Enclosing the natural occupation numbers of tetracyanoethylene

Tetracyanoethylene, C₆N₄, has the SMILES N#CC(C#N)=C(C#N)C#N, whose order numbers its heavy atoms. It is held planar, with these (y, z) in Å and their images under y → −y and z → −z: N1 (−2.06, −2.20), C2 (−1.43, −1.22), C3 (−0.69, 0). Ĥ is the Coulomb Hamiltonian of 10 π electrons (54 more are frozen) in 10 orbitals: π₁² π₂² π₃² π₄² π₅² of Hartree–Fock (RHF) in cc-pVDZ, and the 5 virtual π combinations closest to the STO-3G space. Its rounded integrals define a finite-basis problem, not the continuum one. Energies are in mEh, with totals counted from E(RHF) = −444.941 Eh. The Fock levels are π₁ −652 (25% each on C3 and C6), π₂ −568, π₃ −539, π₄ −530, π₅ −434 (21% each on C3 and C6), π₆ −3 (28% each on C3 and C6), π₇ 238, π₈ 250, π₉ 308 and π₁₀ 414 (18% each on C3 and C6). Percentages are uncertified weights of orbitals on atoms and, below, of vectors in excitations i → a of the RHF determinant (only the largest are listed).

ψ is the lowest of 4936 ¹Ag states (in D₂h), and n₁ ≥ … ≥ n₁₀ are the eigenvalues of its spin-summed one-electron density matrix. Given sharp floors L under its energy and β under the next level, bound them from the energies E and occupations of trial states φ: configuration interaction truncated by excitation rank. Bounds are rounded outwards. Widths are taken from the printed bounds; other table entries, intermediate steps and diagnostics use unrounded values.

As an exception, sums of occupations come from their rounded bounds. The margin (±) from Weyl's inequality is rounded up.

The second ¹Ag level (31% π₂ → π₆), rounded down, is β = 172. A verified Cholesky factorization of Ĥ − β plus a rank-one term proves that only ψ lies below it (this step needs the whole matrix, and is not timed below). A converged Temple bound gives L ≈ −141.470. By Eckart, the angle between φ and ψ has sin²θ ≤ (E − L)/(β − L). Half of any orbital's occupation is a probability, sin²α, and no measurement separates two states by more than their angle, so α moves by at most θ. By min–max this holds for each n_k.

CISDTQ lies 0.81564 above L, so θ ≤ arcsin √(0.81564/313.470) ≈ 0.05104. Its n₆ = 0.1316 has α = 0.2594, so ψ's lies between 2 sin²(0.2594 − θ) and 2 sin²(0.2594 + θ), in [0.085, 0.187]. Its n₅ = 1.8830 has α = 1.3265, so ψ's lies between 2 sin²(1.3265 − θ) and 2 sin²(1.3265 + θ), in [1.830, 1.927]. Weyl's inequality with the trace distance gives only n₆ = 0.1316 ± 0.103. The last column divides by the uncertified true n₆ = 0.135.
φ | dimension | ms to find φ | E − L | θ ≤ | true θ (uncertified) | n₅ of φ | of ψ | n₆ of φ | of ψ | width/n₆
RHF | 1 | <0.1 | 141 | 0.737 | 0.42 | 2 | [1.097, 2] | 0 | [0, 0.903] | 6.7
CISD | 98 | 0.6 | 15.6 | 0.225 | 0.12 | 1.9176 | [1.653, 2] | 0.0942 | [0, 0.369] | 2.7
CISDT | 522 | 15 | 14.8 | 0.219 | 0.11 | 1.9146 | [1.656, 2] | 0.0972 | [0, 0.365] | 2.7
CISDTQ | 1694 | 480 | 0.816 | 0.0511 | 0.020 | 1.8830 | [1.830, 1.927] | 0.1316 | [0.085, 0.187] | 0.76
CISDTQ5 | 3242 | 3600 | 0.689 | 0.0470 | 0.018 | 1.8824 | [1.834, 1.923] | 0.1322 | [0.089, 0.183] | 0.70
CISDTQ56 | 4414 | 10000 | 0.0173 | 0.00744 | 0.0023 | 1.8801 | [1.872, 1.888] | 0.1347 | [0.127, 0.143] | 0.12

With CISDTQ56's θ ≤ 0.00744:
occupation | φ's natural orbital | in φ | α | in ψ
n₁ | 97% π₁ | 1.9534 | 1.4175 | [1.9487, 1.9578]
n₂ | 100% π₂ | 1.9413 | 1.3986 | [1.936, 1.947]
n₃ | 100% π₃ | 1.9372 | 1.3926 | [1.931, 1.943]
n₄ | 100% π₄ | 1.9346 | 1.3890 | [1.929, 1.940]
n₅ | 97% π₅ | 1.8801 | 1.3234 | [1.872, 1.888]
n₆ | 100% π₆ | 0.1347 | 0.2625 | [0.127, 0.143]
n₇ | 100% π₇ | 0.0641 | 0.1800 | [0.058, 0.070]
n₈ | 100% π₈ | 0.0624 | 0.1776 | [0.057, 0.068]
n₉ | 100% π₉ | 0.0536 | 0.1644 | [0.0488, 0.0585]
n₁₀ | 100% π₁₀ | 0.0387 | 0.1395 | [0.0347, 0.0429]

The weak occupations, from n₆ on, add up to [0.325, 0.383], while 10 less the others gives [0.324, 0.384]. Between 0.02 and 1.98, a common rule for choosing active orbitals, lie n₁ to n₁₀, and provably no others. Lowering L by 0.1 would widen n₆ to [0.115, 0.155], by 1 to [0.083, 0.198] and by 10 to [0.014, 0.362].